# Squares built from the electrons' equations of motion: one C–C σ bond and one C–N π bond of the molecule CC=C=NO

The molecule C₃H₅NO (SMILES CC=C=NO, with its heavy atoms numbered from the left). Bond lengths in Å: C1–C2 1.50; C3–N 1.22. We keep 4 electrons in 4 atom-centred combinations of RHF/6-31G* orbitals, and freeze the other 34. They are 1 = sp(C1→C2), 2 = sp(C2→C1), 3 = p(C3), 4 = p(N). Only the Coulomb integrals (pp|qq) are kept, and the mean field of the others is included in h.

H = Σ h_pq E_pq + ½ Σ (pq|rs) (E_pq E_rs − δ_qr E_ps), where E_pq = a†_p↑ a_q↑ + a†_p↓ a_q↓. It is defined by these rounded integrals, in units of 5 millihartree, with h_pq = h_qp and (pq|rs) = (qp|rs) = (rs|pq). Any others are zero.
h11 = −261, h22 = −295, h33 = −256, h44 = −255, h12 = −89, h13 = −4, h14 = 1, h23 = 27, h24 = −7, h34 = −40
(11|11) = 159, (11|22) = 102, (11|33) = 46, (11|44) = 32, (22|22) = 166, (22|33) = 64, (22|44) = 39, (33|33) = 126, (33|44) = 75, (44|44) = 148

Proved bounds are rounded outwards, and the gaps between them come from the printed numbers. Means, estimates and other approximate numbers below are rounded one at a time, so a list of them can miss its exact total in the last digit, and one that shows as zero may just be small. The bounds and gains that are used to compare choices come from unrounded coefficients, so a proof with rounded ones can differ from them. Choices that are combined are tuned again together, so their gains do not simply add.

The aim is to bound the lowest energy E of 4 electrons from below, with one pair of squares for each spin orbital. Write a1 = a_1↑, s1↓ = 2 a†_1↓ a_1↓ − 1, z1 = E_11 − 1, T12 = E_12 + E_21 and |A|² = A†A. In these terms,
H = −709 − 1.5 z1 − 7 z2 − 8 z3 − 35 z4 − 89 T12 − 4 T13 + T14 + 27 T23 − 7 T24 − 40 T34 + 79.5 z1² + 83 z2² + 63 z3² + 74 z4² + 102 z1 z2 + 46 z1 z3 + 32 z1 z4 + 64 z2 z3 + 39 z2 z4 + 75 z3 z4

## A trial state

For an upper bound use a Gutzwiller state ψ. Start from the determinant with these molecular orbitals, given as unnormalized combinations of orbitals 1 to 4:
two electrons in each of (2, −1, 29, 50) and (50, 47, −6, 2)
Expand it in occupations of the original orbitals, and multiply each term by g_p for every doubly occupied p, with g = (0.75, 0.95, 0.95, 0.5).
Summing exactly over its determinants gives, after rounding,
⟨z⟩ ≈ (−0.05, 0.04, −0.14, 0.15), with the variances (0.42, 0.42, 0.33, 0.32)
⟨T12⟩ ≈ 1.95, ⟨T13⟩ ≈ −0.09, ⟨T14⟩ ≈ 0.23, ⟨T23⟩ ≈ −0.26, ⟨T24⟩ ≈ 0.06, ⟨T34⟩ ≈ 1.84
and E ≤ −920.04.

## The squares

The commutator [a_p, H] is a sum of hops h_pq a_q, plus a_p times the potential of the other electrons. Take an operator of that form, with adjustable coefficients:
B_p = (φ_p + Δ_p s_p↓) a_p + Σ f_pq a_q, with φ_p = v_p + Σ Λ_pq z_q, and both sums over q ≠ p.
If B_p were exactly [a_p, H − μN], and removing an electron from p and adding one to it each cost a sharp energy w, measured from the chemical potential μ, then w a_p + B_p and w a_p† − B_p† would both annihilate the ground state. Scaling w and B_p together only changes the weight of their squares, so our w needn't be that energy. So let G_p be (|w a_p + B_p|² + |w a_p† − B_p†|²)/4w, plus the same with the spins exchanged. Its terms with six fermion operators cancel, and expanding gives
G_p = w/2 + ½ Σ f_pq (1 − Λ_pq/2w) T_pq + Δ_p (2 z_p² − 1) + (1 + Δ_p/w) φ_p z_p + (Σ f_pq² + Δ_p² + φ_p²)/2w ≥ 0.
We allow an f_pq only where h_pq isn't zero. Then f_pq + f_qp ≈ 2 h_pq would pay for a whole hop, though it is usually best to pay for only part. Each Δ_p takes 2 Δ_p z_p² out of the repulsion, and the constant is least when w² ≈ Σ f_pq² + Δ_p² + v_p². Whatever hopping is left over can still be bounded by filling levels, and whatever repulsion is left over can be dropped, so long as it stays positive.

## Using only each orbital's own repulsion

Begin with every Λ = 0. For charges that add up to zero, the repulsion is at least about 25.8 Σ z², so equal Δ could be at most about 12.9. Tuning all the coefficients numerically, and keeping the best of five attempts after rounding, gives
w1 = 40.2, B1 = (2.8 + 9.7 s1↓) a1 − 38.4 a2 + 2.7 a3 − 5.8 a4
w2 = 102.8, B2 = (−3.5 + 17.6 s2↓) a2 − 98.2 a1 + 24 a3 − 4.3 a4
w3 = 2, B3 = (0.4 + 0.6 s3↓) a3 + 0.1 a1 + 0.5 a2 − 1.8 a4
w4 = 72.4, B4 = (−16.9 + 27.4 s4↓) a4 − 10.4 a1 − 3.1 a2 − 65.2 a3

Expanded and rounded, without the terms that round to zero, these give
G1 ≈ 30.5 + 3.5 z1 − 19.2 T12 + 1.4 T13 − 2.9 T14 + 19.4 z1²
G2 ≈ 85.2 − 4.1 z2 − 49.1 T12 + 12 T23 − 2.2 T24 + 35.2 z2²
G3 ≈ 1.4 + 0.5 z3 + 0.1 T13 + 0.3 T23 − 0.9 T34 + 1.2 z3²
G4 ≈ 46.1 − 23.3 z4 − 5.2 T14 − 1.6 T24 − 32.6 T34 + 54.8 z4²

What the unrounded G leave is
H − Σ G ≈ −872.2 − 5 z1 − 2.9 z2 − 8.5 z3 − 11.7 z4 − 20.7 T12 − 5.4 T13 + 9.1 T14 + 14.8 T23 − 3.3 T24 − 6.5 T34 + 60.1 z1² + 47.8 z2² + 61.8 z3² + 19.2 z4² + 102 z1 z2 + 46 z1 z3 + 32 z1 z4 + 64 z2 z3 + 39 z2 z4 + 75 z3 z4
Exact elimination shows that its quadratic part W(z), before rounding, is nonnegative for charges that add up to zero, so we can drop the square W(z − m), with the tuned centre m = (−0.02, 0.01, −0.09, 0.1), which has the same sum as z. With the unrounded coefficients, that leaves a constant of at least −831.81 and a matrix of terms in the E_pq whose eigenvalues, rounded down, are −32.23, −15.83, −15.79 and 23.39. Filling the lowest gives E ≥ −831.81 − 2·32.23 − 2·15.83 = −927.93.

The lower bound is at most 7.89 below the upper bound. Evaluating each nonnegative part in ψ shows where that slack lies.

| part | slack |
| --- | --- |
| G1 | 0.19 |
| G2 | 0.65 |
| G3 | 0.03 |
| G4 | 0.34 |
| the dropped square W(z − m) | 5.18 |
| the one-electron part, above its minimum | 1.50 |

## Adding the other orbitals' charges

The Δ are limited by the patterns of charges on which W nearly vanishes, and it is smallest on about (−1.0, 1.0, −0.9, 0.9). These squares make each charge fluctuate, but say nothing about how different charges are correlated, so the bound acts as if they fluctuated together in the cheapest way. A term Λ_pq lets G_p limit the covariance of z_p and z_q, so it should help most where the covariance that the bound assumes is furthest from that in ψ. The table has every pair. The last column is the gain from allowing that pair's two Λ (computed, allowing several squares for each orbital, and not proved).

| pair | covariance that the bound assumes | in ψ | gain |
| --- | --- | --- | --- |
| 1–2 | −0.39 | −0.41 | 1.07 |
| 1–3 | 0.35 | 0.00 | 3.60 |
| 1–4 | −0.34 | 0.00 | 3.34 |
| 2–3 | −0.37 | −0.01 | 3.50 |
| 2–4 | 0.35 | 0.00 | 3.55 |
| 3–4 | −0.32 | −0.32 | 0.86 |

A pair can help with others though not alone, so we start from all those in the table, and leave out each in turn, smallest gain first, if 90% of their combined gain remains. With several squares still allowed, all the pairs in the table would together gain about 4.85, and 1–3, 2–3 and 2–4 alone give 4.42 of that. With nothing rounded and no margin left for rounding, the whole table would raise the bound from about −927.49 to −922.65 (computed, not proved). Tuning again as before, with just one G for each orbital, gives
w1 = 2, B1 = (0.1 + 0.5 s1↓ − 0.1 z3) a1 − 1.9 a2 + 0.1 a3 − 0.3 a4
w2 = 152.7, B2 = (−6.3 + 28.2 s2↓ + 55.9 z3 + 51 z4) a2 − 146.3 a1 + 27.7 a3 − 4.6 a4
w3 = 5.1, B3 = (0.3 + 1.1 s3↓ − 23.1 z1 − 22.4 z2) a3 + a1 + 3.6 a2 − 4.6 a4
w4 = 74.7, B4 = (−17.7 + 28.4 s4↓ − 3 z2) a4 − 9.9 a1 − 2.8 a2 − 67.2 a3

Expanded and rounded, without the terms that round to zero, these give
G1 ≈ 1.5 + 0.1 z1 − T12 + 0.1 T13 − 0.2 T14 + z1² − 0.1 z1 z3
G2 ≈ 123.5 − 7.5 z2 − 2.3 z3 − 2.1 z4 − 73.2 T12 + 11.3 T23 − 1.9 T24 + 56.4 z2² + 10.2 z3² + 8.5 z4² + 66.2 z2 z3 + 60.4 z2 z4 + 18.7 z3 z4
G3 ≈ 5 − 1.4 z1 − 1.3 z2 + 0.4 z3 + 1.6 T13 + 5.8 T23 − 2.3 T34 + 52.3 z1² + 49.2 z2² + 2.2 z3² + 101.5 z1 z2 − 28.1 z1 z3 − 27.2 z2 z3
G4 ≈ 47.4 + 0.7 z2 − 24.4 z4 − 5 T14 − 1.4 T24 − 33.6 T34 + 0.1 z2² + 56.8 z4² − 4.1 z2 z4

What the unrounded G leave is
H − Σ G ≈ −886.4 − 0.3 z1 + 1.1 z2 − 6.1 z3 − 8.5 z4 − 14.9 T12 − 5.7 T13 + 6.1 T14 + 9.9 T23 − 3.7 T24 − 4.1 T34 + 26.2 z1² − 22.7 z2² + 50.6 z3² + 8.7 z4² + 0.5 z1 z2 + 74.2 z1 z3 + 32 z1 z4 + 25 z2 z3 − 17.3 z2 z4 + 56.3 z3 z4
Exact elimination shows that its quadratic part W(z), before rounding, is nonnegative for charges that add up to zero, so we can drop the square W(z − m), with the tuned centre m = (−0.04, −0.01, 0.01, 0.04), which has the same sum as z. With the unrounded coefficients, that leaves a constant of at least −872.85 and a matrix of terms in the E_pq whose eigenvalues, rounded down, are −16.7, −9.51, −9.51 and 22.09. Filling the lowest gives E ≥ −872.85 − 2·16.7 − 2·9.51 = −925.27.

The lower bound is at most 5.23 below the upper bound. Evaluating each nonnegative part in ψ shows where that slack lies.

| part | slack |
| --- | --- |
| G1 | 0.01 |
| G2 | 0.59 |
| G3 | 1.06 |
| G4 | 0.37 |
| the dropped square W(z − m) | 2.25 |
| the one-electron part, above its minimum | 0.95 |

## Result

So −925.27 ≤ E ≤ −920.04 is proved for this Hamiltonian. The window is 5.23 wide (about 26 millihartree). Diagonalizing in floating point gives E ≈ −920.21, which isn't part of the proof.

# The same method for one C–C σ bond and one C–N π bond of the molecule CC=C=NO with its C1–C2 bond stretched to 1.75 Å

The molecule C₃H₅NO (SMILES CC=C=NO, with its heavy atoms numbered from the left), with its C1–C2 bond stretched from 1.50 to 1.75 Å. Bond lengths in Å: C3–N 1.22. We keep 4 electrons in 4 atom-centred combinations of RHF/6-31G* orbitals, and freeze the other 34. They are 1 = sp(C1→C2), 2 = sp(C2→C1), 3 = p(C3), 4 = p(N). Only the Coulomb integrals (pp|qq) are kept, and the mean field of the others is included in h.

H = Σ h_pq E_pq + ½ Σ (pq|rs) (E_pq E_rs − δ_qr E_ps), where E_pq = a†_p↑ a_q↑ + a†_p↓ a_q↓. It is defined by these rounded integrals, in units of 5 millihartree, with h_pq = h_qp and (pq|rs) = (qp|rs) = (rs|pq). Any others are zero.
h11 = −243, h22 = −284, h33 = −253, h44 = −254, h12 = −59, h13 = −3, h23 = 27, h24 = −7, h34 = −40
(11|11) = 146, (11|22) = 88, (11|33) = 42, (11|44) = 30, (22|22) = 155, (22|33) = 64, (22|44) = 39, (33|33) = 126, (33|44) = 75, (44|44) = 148

The aim is to bound the lowest energy E of 4 electrons from below, with one pair of squares for each spin orbital. Write a1 = a_1↑, s1↓ = 2 a†_1↓ a_1↓ − 1, z1 = E_11 − 1, T12 = E_12 + E_21 and |A|² = A†A. In these terms,
H = −696 − 10 z1 − 15.5 z2 − 9 z3 − 36 z4 − 59 T12 − 3 T13 + 27 T23 − 7 T24 − 40 T34 + 73 z1² + 77.5 z2² + 63 z3² + 74 z4² + 88 z1 z2 + 42 z1 z3 + 30 z1 z4 + 64 z2 z3 + 39 z2 z4 + 75 z3 z4

## A trial state

For an upper bound use a Gutzwiller state ψ. Start from the determinant with these molecular orbitals, given as unnormalized combinations of orbitals 1 to 4:
two electrons in each of (1, −1, 12, 20) and (20, 18, −3, 1)
Expand it in occupations of the original orbitals, and multiply each term by g_p for every doubly occupied p, with g = (0.65, 0.95, 0.95, 0.5).
Summing exactly over its determinants gives, after rounding,
⟨z⟩ ≈ (−0.06, 0.05, −0.11, 0.13), with the variances (0.38, 0.39, 0.33, 0.32)
⟨T12⟩ ≈ 1.91, ⟨T13⟩ ≈ −0.08, ⟨T23⟩ ≈ −0.36, ⟨T24⟩ ≈ 0.06, ⟨T34⟩ ≈ 1.83
and E ≤ −848.88.

## Using only each orbital's own repulsion

Begin with every Λ = 0. For charges that add up to zero, the repulsion is at least about 25.4 Σ z², so equal Δ could be at most about 12.7. Tuning all the coefficients numerically, and keeping the best of five attempts after rounding, gives
w1 = 22.5, B1 = (2.3 + 9.4 s1↓) a1 − 20.3 a2 + a3
w2 = 99.4, B2 = (−4.3 + 17.3 s2↓) a2 − 89.9 a1 + 38.4 a3 − 3.9 a4
w3 = 21.5, B3 = (3.1 + 3.7 s3↓) a3 + 0.9 a1 + 8.3 a2 − 19.3 a4
w4 = 58.9, B4 = (−13.2 + 24.4 s4↓) a4 − 2.3 a2 − 52.8 a3

Expanded and rounded, without the terms that round to zero, these give
G1 ≈ 13.1 + 3.3 z1 − 10.2 T12 + 0.5 T13 + 18.8 z1²
G2 ≈ 82.1 − 5 z2 − 45 T12 + 19.2 T23 − 2 T24 + 34.6 z2²
G3 ≈ 17.9 + 3.6 z3 + 0.5 T13 + 4.2 T23 − 9.7 T34 + 7.4 z3²
G4 ≈ 35.3 − 18.7 z4 − 1.2 T24 − 26.4 T34 + 48.8 z4²

What the unrounded G leave is
H − Σ G ≈ −844.4 − 13.3 z1 − 10.5 z2 − 12.6 z3 − 17.3 z4 − 3.9 T12 − 4 T13 + 3.7 T23 − 3.9 T24 − 4 T34 + 54.2 z1² + 42.9 z2² + 55.6 z3² + 25.2 z4² + 88 z1 z2 + 42 z1 z3 + 30 z1 z4 + 64 z2 z3 + 39 z2 z4 + 75 z3 z4
Exact elimination shows that its quadratic part W(z), before rounding, is nonnegative for charges that add up to zero, so we can drop the square W(z − m), with the tuned centre m = (−0.07, 0.03, −0.11, 0.15), which has the same sum as z. With the unrounded coefficients, that leaves a constant of at least −777.38 and a matrix of terms in the E_pq whose eigenvalues, rounded down, are −23.65, −18.64, −18.59 and −6.29. Filling the lowest gives E ≥ −777.38 − 2·23.65 − 2·18.64 = −861.96.

The lower bound is at most 13.08 below the upper bound.

| part | slack |
| --- | --- |
| G1 | 0.74 |
| G2 | 2.57 |
| G3 | 0.84 |
| G4 | 1.13 |
| the dropped square W(z − m) | 6.58 |
| the one-electron part, above its minimum | 1.21 |
| rounding of the total and of the rows above | 0.01 |

## Adding the other orbitals' charges

The Δ are limited by the patterns of charges on which W nearly vanishes, and it is smallest on about (−0.8, 1.0, −1.0, 0.8). The table has every pair. The last column is the gain from allowing that pair's two Λ (computed, allowing several squares for each orbital, and not proved).

| pair | covariance that the bound assumes | in ψ | gain |
| --- | --- | --- | --- |
| 1–2 | −0.34 | −0.37 | 2.32 |
| 1–3 | 0.34 | 0.00 | 4.36 |
| 1–4 | −0.29 | −0.01 | 3.71 |
| 2–3 | −0.41 | −0.02 | 4.43 |
| 2–4 | 0.34 | 0.00 | 4.34 |
| 3–4 | −0.34 | −0.31 | 2.08 |

A pair can help with others though not alone, so we start from all those in the table, and leave out each in turn, smallest gain first, if 90% of their combined gain remains. With several squares still allowed, all the pairs in the table would together gain about 7.10, and 2–3 and 2–4 alone give 6.54 of that. With nothing rounded and no margin left for rounding, the whole table would raise the bound from about −861.69 to −854.59 (computed, not proved). Tuning again as before, with just one G for each orbital, gives
w1 = 2, B1 = (0.2 + 0.8 s1↓) a1 − 1.8 a2 + 0.1 a3
w2 = 118, B2 = (−6.7 + 29.9 s2↓ + 49.7 z3 + 44.7 z4) a2 − 105.8 a1 + 36.1 a3 − 5.6 a4
w3 = 49.3, B3 = (7.6 + 13.4 s3↓ + 2.6 z2) a3 + 1.8 a1 + 18.6 a2 − 43 a4
w4 = 36.4, B4 = (−8.6 + 16.8 s4↓ − 3.6 z2) a4 − 2.2 a2 − 31.8 a3

Expanded and rounded, without the terms that round to zero, these give
G1 ≈ 1.2 + 0.3 z1 − 0.9 T12 + 0.1 T13 + 1.6 z1²
G2 ≈ 86.2 − 8.4 z2 − 2.8 z3 − 2.5 z4 − 52.9 T12 + 14.2 T23 − 2.3 T24 + 59.8 z2² + 10.5 z3² + 8.5 z4² + 62.3 z2 z3 + 56 z2 z4 + 18.8 z3 z4
G3 ≈ 36 + 0.4 z2 + 9.7 z3 + 0.9 T13 + 9.1 T23 − 21.5 T34 + 0.1 z2² + 26.8 z3² + 3.3 z2 z3
G4 ≈ 20.3 + 0.9 z2 − 12.6 z4 − 1.2 T24 − 15.9 T34 + 0.2 z2² + 33.6 z4² − 5.3 z2 z4

What the unrounded G leave is
H − Σ G ≈ −839.5 − 10.3 z1 − 8.4 z2 − 15.8 z3 − 20.9 z4 − 5.2 T12 − 4 T13 + 3.7 T23 − 3.6 T24 − 2.6 T34 + 71.4 z1² + 17.5 z2² + 25.7 z3² + 31.9 z4² + 88 z1 z2 + 42 z1 z3 + 30 z1 z4 − 1.6 z2 z3 − 11.8 z2 z4 + 56.2 z3 z4
Exact elimination shows that its quadratic part W(z), before rounding, is nonnegative for charges that add up to zero, so we can drop the square W(z − m), with the tuned centre m = (−0.26, 0.18, 0.27, −0.19), which has the same sum as z. With the unrounded coefficients, that leaves a constant of at least −739.15 and a matrix of terms in the E_pq whose eigenvalues, rounded down, are −31.89, −27.13, −27.11 and −14.57. Filling the lowest gives E ≥ −739.15 − 2·31.89 − 2·27.13 = −857.19.

The lower bound is at most 8.31 below the upper bound.

| part | slack |
| --- | --- |
| G1 | 0.06 |
| G2 | 2.01 |
| G3 | 1.45 |
| G4 | 1.00 |
| the dropped square W(z − m) | 2.65 |
| the one-electron part, above its minimum | 1.13 |
| rounding of the total and of the rows above | 0.01 |

## Result

So −857.19 ≤ E ≤ −848.88 is proved for this Hamiltonian. The window is 8.31 wide (about 42 millihartree). Diagonalizing in floating point gives E ≈ −849.14, which isn't part of the proof.

# The same method for one C–C σ bond and one C–N π bond of the molecule CC=C=NO with its C1–C2 bond stretched to 3.15 Å

The molecule C₃H₅NO (SMILES CC=C=NO, with its heavy atoms numbered from the left), with its C1–C2 bond stretched from 1.50 to 3.15 Å. Bond lengths in Å: C3–N 1.22. We keep 4 electrons in 4 atom-centred combinations of RHF/6-31G* orbitals, and freeze the other 34. They are 1 = p(C1→C2), 2 = sp(C2→C1), 3 = p(C3), 4 = p(N). Only the Coulomb integrals (pp|qq) are kept, and the mean field of the others is included in h.

H = Σ h_pq E_pq + ½ Σ (pq|rs) (E_pq E_rs − δ_qr E_ps), where E_pq = a†_p↑ a_q↑ + a†_p↓ a_q↓. It is defined by these rounded integrals, in units of 5 millihartree, with h_pq = h_qp and (pq|rs) = (qp|rs) = (rs|pq). Any others are zero.
h11 = −173, h22 = −242, h33 = −240, h44 = −247, h12 = −13, h13 = −3, h14 = −2, h23 = 27, h24 = −6, h34 = −40
(11|11) = 115, (11|22) = 47, (11|33) = 29, (11|44) = 23, (22|22) = 126, (22|33) = 61, (22|44) = 38, (33|33) = 126, (33|44) = 75, (44|44) = 147

The aim is to bound the lowest energy E of 4 electrons from below, with one pair of squares for each spin orbital. Write a1 = a_1↑, s1↓ = 2 a†_1↓ a_1↓ − 1, z1 = E_11 − 1, T12 = E_12 + E_21 and |A|² = A†A. In these terms,
H = −629 − 16.5 z1 − 33 z2 − 12 z3 − 37.5 z4 − 13 T12 − 3 T13 − 2 T14 + 27 T23 − 6 T24 − 40 T34 + 57.5 z1² + 63 z2² + 63 z3² + 73.5 z4² + 47 z1 z2 + 29 z1 z3 + 23 z1 z4 + 61 z2 z3 + 38 z2 z4 + 75 z3 z4

## A trial state

For an upper bound use a Gutzwiller state ψ. Start from the determinant with these molecular orbitals, given as unnormalized combinations of orbitals 1 to 4:
two electrons in each of (5, −2, 12, 20) and (20, 14, −5, −1)
Expand it in occupations of the original orbitals, and multiply each term by g_p for every doubly occupied p, with g = (0.15, 0.7, 0.95, 0.5).
Summing exactly over its determinants gives, after rounding,
⟨z⟩ ≈ (−0.07, 0.05, −0.09, 0.12), with the variances (0.12, 0.18, 0.36, 0.32)
⟨T12⟩ ≈ 1.16, ⟨T13⟩ ≈ −0.07, ⟨T14⟩ ≈ 0.43, ⟨T23⟩ ≈ −0.67, ⟨T24⟩ ≈ 0.05, ⟨T34⟩ ≈ 1.75
and E ≤ −703.07.

## Using only each orbital's own repulsion

Begin with every Λ = 0. For charges that add up to zero, the repulsion is at least about 24.9 Σ z², so equal Δ could be at most about 12.5. Tuning all the coefficients numerically, and keeping the best of five attempts after rounding, gives
w1 = 33.6, B1 = (10.1 + 27.8 s1↓) a1 − 17.8 a2 + 0.2 a3 − 5.5 a4
w2 = 7.8, B2 = (−1.8 + 4.9 s2↓) a2 − 4.1 a1 + 4.3 a3 − 0.3 a4
w3 = 61.1, B3 = (9.2 + 14.7 s3↓) a3 + 0.4 a1 + 33.6 a2 − 48.3 a4
w4 = 17.9, B4 = (−4 + 10.3 s4↓) a4 − 2.9 a1 − 0.8 a2 − 14.2 a3

Expanded and rounded, without the terms that round to zero, these give
G1 ≈ 7.2 + 18.5 z1 − 8.9 T12 + 0.1 T13 − 2.8 T14 + 55.6 z1²
G2 ≈ 3 − 2.9 z2 − 2.1 T12 + 2.2 T23 − 0.2 T24 + 9.8 z2²
G3 ≈ 46.6 + 11.4 z3 + 0.2 T13 + 16.8 T23 − 24.2 T34 + 29.4 z3²
G4 ≈ 7.9 − 6.3 z4 − 1.5 T14 − 0.4 T24 − 7.1 T34 + 20.6 z4²

What the unrounded G leave is
H − Σ G ≈ −693.8 − 35 z1 − 30.1 z2 − 23.4 z3 − 31.2 z4 − 2.1 T12 − 3.3 T13 + 2.2 T14 + 8.1 T23 − 5.5 T24 − 8.8 T34 + 1.9 z1² + 53.2 z2² + 33.6 z3² + 52.9 z4² + 47 z1 z2 + 29 z1 z3 + 23 z1 z4 + 61 z2 z3 + 38 z2 z4 + 75 z3 z4
Exact elimination shows that its quadratic part W(z), before rounding, is nonnegative for charges that add up to zero, so we can drop the square W(z − m), with the tuned centre m = (0.04, −0.01, −0.08, 0.05), which has the same sum as z. With the unrounded coefficients, that leaves a constant of at least −569.28 and a matrix of terms in the E_pq whose eigenvalues, rounded down, are −37.36, −37.28, −37.26 and −12.65. Filling the lowest gives E ≥ −569.28 − 2·37.36 − 2·37.28 = −718.56.

The lower bound is at most 15.49 below the upper bound.

| part | slack |
| --- | --- |
| G1 | 1.21 |
| G2 | 0.82 |
| G3 | 2.67 |
| G4 | 1.01 |
| the dropped square W(z − m) | 7.55 |
| the one-electron part, above its minimum | 2.23 |

## Adding the other orbitals' charges

The Δ are limited by the patterns of charges on which W nearly vanishes, and it is smallest on about (1.0, −0.5, −0.4, −0.1). The table has every pair. The last column is the gain from allowing that pair's two Λ (computed, allowing several squares for each orbital, and not proved).

| pair | covariance that the bound assumes | in ψ | gain |
| --- | --- | --- | --- |
| 1–2 | −0.12 | −0.10 | 1.47 |
| 1–3 | 0.15 | −0.01 | 2.48 |
| 1–4 | −0.12 | −0.01 | 1.81 |
| 2–3 | −0.25 | −0.06 | 2.38 |
| 2–4 | 0.19 | −0.02 | 3.19 |
| 3–4 | −0.28 | −0.29 | 2.23 |

A pair can help with others though not alone, so we start from all those in the table, and leave out each in turn, smallest gain first, if 90% of their combined gain remains. With several squares still allowed, all the pairs in the table would together gain about 4.58, and 2–3 and 2–4 alone give 4.15 of that. Tuning again as before, with just one G for each orbital, gives
w1 = 34.9, B1 = (10 + 29.9 s1↓) a1 − 17.2 a2 − 0.1 a3 − 4.2 a4
w2 = 10.7, B2 = (−1.7 + 6.2 s2↓ − 12 z3 − 16 z4) a2 − 5.3 a1 + 8.9 a3 − 0.7 a4
w3 = 49, B3 = (8.3 + 12.3 s3↓ − 0.8 z2) a3 − 0.1 a1 + 26.2 a2 − 39.1 a4
w4 = 31.3, B4 = (−6.1 + 17.9 s4↓ − 7.4 z2) a4 − 3.8 a1 − 1.2 a2 − 25 a3

Expanded and rounded, without the terms that round to zero, these give
G1 ≈ 6.3 + 18.6 z1 − 8.6 T12 − 0.1 T13 − 2.1 T14 + 59.8 z1²
G2 ≈ 6.1 − 2.7 z2 + 1.9 z3 + 2.5 z4 − 2.7 T12 + 6.9 T23 − 0.6 T24 + 12.4 z2² + 6.7 z3² + 12 z4² − 19 z2 z3 − 25.3 z2 z4 + 17.9 z3 z4
G3 ≈ 37.1 − 0.1 z2 + 10.4 z3 − 0.1 T13 + 13.2 T23 − 19.6 T34 + 24.6 z3² − z2 z3
G4 ≈ 13.7 + 1.4 z2 − 9.6 z4 − 1.9 T14 − 0.7 T24 − 12.5 T34 + 0.9 z2² + 35.8 z4² − 11.6 z2 z4

What the unrounded G leave is
H − Σ G ≈ −692.2 − 35.1 z1 − 31.6 z2 − 24.3 z3 − 30.5 z4 − 1.8 T12 − 2.9 T13 + 2 T14 + 6.8 T23 − 4.7 T24 − 8 T34 − 2.3 z1² + 49.7 z2² + 31.7 z3² + 25.7 z4² + 47 z1 z2 + 29 z1 z3 + 23 z1 z4 + 81 z2 z3 + 74.9 z2 z4 + 57.1 z3 z4
Exact elimination shows that its quadratic part W(z), before rounding, is nonnegative for charges that add up to zero, so we can drop the square W(z − m), with the tuned centre m = (0.08, −0.11, −0.21, 0.24), which has the same sum as z. With the unrounded coefficients, that leaves a constant of at least −546.22 and a matrix of terms in the E_pq whose eigenvalues, rounded down, are −41.99, −41.93, −41.9 and −20.17. Filling the lowest gives E ≥ −546.22 − 2·41.99 − 2·41.93 = −714.06.

The lower bound is at most 10.99 below the upper bound.

| part | slack |
| --- | --- |
| G1 | 1.46 |
| G2 | 3.28 |
| G3 | 1.98 |
| G4 | 2.19 |
| the dropped square W(z − m) | 0.20 |
| the one-electron part, above its minimum | 1.87 |
| rounding of the total and of the rows above | 0.01 |

## Result

So −714.06 ≤ E ≤ −703.07 is proved for this Hamiltonian. The window is 10.99 wide (about 55 millihartree). Diagonalizing in floating point gives E ≈ −703.67, which isn't part of the proof.